Quantum energy of scalar vibrations on the square lattice at T = 1/8

The infinite square lattice has a site at each integer (r₁,r₂). Bonds join sites that differ by (1,0) or (0,1). Each site has one displacement u, with mass 1 and a pinning energy (1/2)u². Bonds have energy ½κ(u − u′)², with κ = 1 on every bond. With ħ and Boltzmann's constant 1, bound W, the excess of the quantum over the classical mean energy per mode.

Bounds are rounded outwards (lower ones down, upper ones up), and the gaps between them come from the printed numbers.

W is the mean of g = T(y coth y − 1), y = 4√x, over the eigenvalues x = ω² of D, the matrix of force constants. As a sum of 2Tx/(x + ν²) over Matsubara frequencies ν, g(x) has derivatives of alternating sign. The largest absolute row sum of D is 9, so x ≤ 9, and pinning gives x ≥ 1.

Summing the squares in a row of Dᵏ gives the diagonal of D²ᵏ.
D²: 5² + 4×1² = 29; D⁴: 29² + 4×10² + 4×2² + 4×1² = 1261; D⁶: 185² + 4×84² + 4×30² + 4×15² + 8×3² + 4×1² = 67025; D⁸: 1261² + 4×680² + 4×324² + 4×166² + 8×60² + 4×20² + 4×6² + 8×4² + 4×1² = 4000525.

For k = 0, 1, …, the moments mₖ = ⟨xᵏ⟩ begin 1, 5, 29, 185, 1261, 9025, 67025, 512125. The means of (9 − x)xᵏ begin 4, 16, 76, 404, 2324, 14200. Those of (x − 1)xᵏ begin 4, 24, 156, 1076, 7764, 58000, and with both factors 12, 60, 328, 1920.

A Gauss, Radau or Lobatto rule replaces the spectrum by a few weighted nodes with the same moments up to order K, fixing none, one or both ends of x's range as nodes. The others are the roots of a polynomial that is orthogonal under the weight which vanishes at those ends. The rule integrates a Hermite interpolant of g, whose remainder has one sign, so rules with a node at 1 give lower bounds and the others upper bounds.
K = 1: Lobatto gives (1/2) g(1) + (1/2) g(9) ≈ 0.1877 + 0.6875, so W ≥ 0.875.
   Gauss gives g(5), so W ≤ 0.994.
K = 2: Radau gives (1/5) g(1) + (4/5) g(6) ≈ 0.0751 + 0.8798, so W ≥ 0.954.
   Radau gives (4/5) g(4) + (1/5) g(9) ≈ 0.7000002 + 0.2750000, so W ≤ 0.976.
K = 3: Lobatto gives (1/8) g(1) + (3/4) g(5) + (1/8) g(9) ≈ 0.04692 + 0.74478 + 0.17188, so W ≥ 0.9635.
   Gauss, from the roots of x² − 10x + 21, gives (1/2) g(3) + (1/2) g(7) ≈ 0.37051 + 0.59894, so W ≤ 0.9695.
K = 4: Radau, from the roots of 3x² − 35x + 93, gives (5/61) g(1) + 0.58463 g((35 − √109)/6) + 0.3334 g((35 + √109)/6) ≈ 0.03077 + 0.51833 + 0.41708, so W ≥ 0.9661.
   Radau, from the roots of 3x² − 25x + 43, gives 0.3334 g((25 − √109)/6) + 0.58463 g((25 + √109)/6) + (5/61) g(9) ≈ 0.2180 + 0.6374 + 0.1127, so W ≤ 0.9681.
K = 5: Lobatto, from the roots of 3x² − 30x + 68, gives (5/82) g(1) + 0.43902 g((15 − √21)/3) + 0.439024 g((15 + √21)/3) + (5/82) g(9) ≈ 0.02289 + 0.35417 + 0.50595 + 0.08384, so W ≥ 0.96685.
   Gauss, from the roots of x³ − 15x² + 66x − 80, gives (2/9) g(2) + (5/9) g(5) + (2/9) g(8) ≈ 0.12936 + 0.55169 + 0.28649, so W ≤ 0.96754.
K = 6: Radau, from the roots of 35x³ − 582x² + 2975x − 4567, gives (95/2139) g(1) + 0.299485 g(2.86049) + 0.48488 g(5.5523) + 0.17122 g(8.2158) ≈ 0.01667 + 0.21582 + 0.51066 + 0.22398, so W ≥ 0.96713.
   Radau, from the roots of 35x³ − 468x² + 1835x − 1983, gives 0.17122 g(1.7842) + 0.48488 g(4.4477) + 0.299485 g(7.13951) + (95/2139) g(9) ≈ 0.09296 + 0.45069 + 0.36267 + 0.06107, so W ≤ 0.96739.

Gaps are relative to the last row's midpoint, W ≈ 0.967, and some odd K are skipped.
K | W ≥ | W ≤ | gap/W
6 | 0.96713 | 0.96739 | 0.027%
7 | 0.967223 | 0.967320 | 0.010%
8 | 0.967257 | 0.967296 | 0.0040%
10 | 0.9672752 | 0.9672815 | 0.00065%
12 | 0.9672780 | 0.9672792 | 0.00012%
13 | 0.96727840 | 0.96727885 | 4.7×10⁻⁵%
These rules and 20 exact moments took 0.04 s. The Wigner–Kirkwood series begins 10/3 − 928/45 + 37888/189 − 10330112/4725 ≈ −2003, with growing terms. Over a range of T, K = 8 gives:
T | W ≥ | W ≤
1/2 | 0.628828 | 0.628829
1/4 | 0.843677 | 0.843685
1/8 | 0.967257 | 0.967296
1/16 | 1.029746 | 1.029789
1/32 | 1.060996 | 1.061039

The derivatives of √x and ln x alternate too, so the K = 13 rules put the zero-point energy per mode at 1.09226930 ≤ ⟨ω⟩/2 ≤ 1.09226993. Applied to T ln(2 sinh y), which includes the classical T ln(ω/T), they give the whole free energy per mode, 1.09226830 ≤ f ≤ 1.09226896.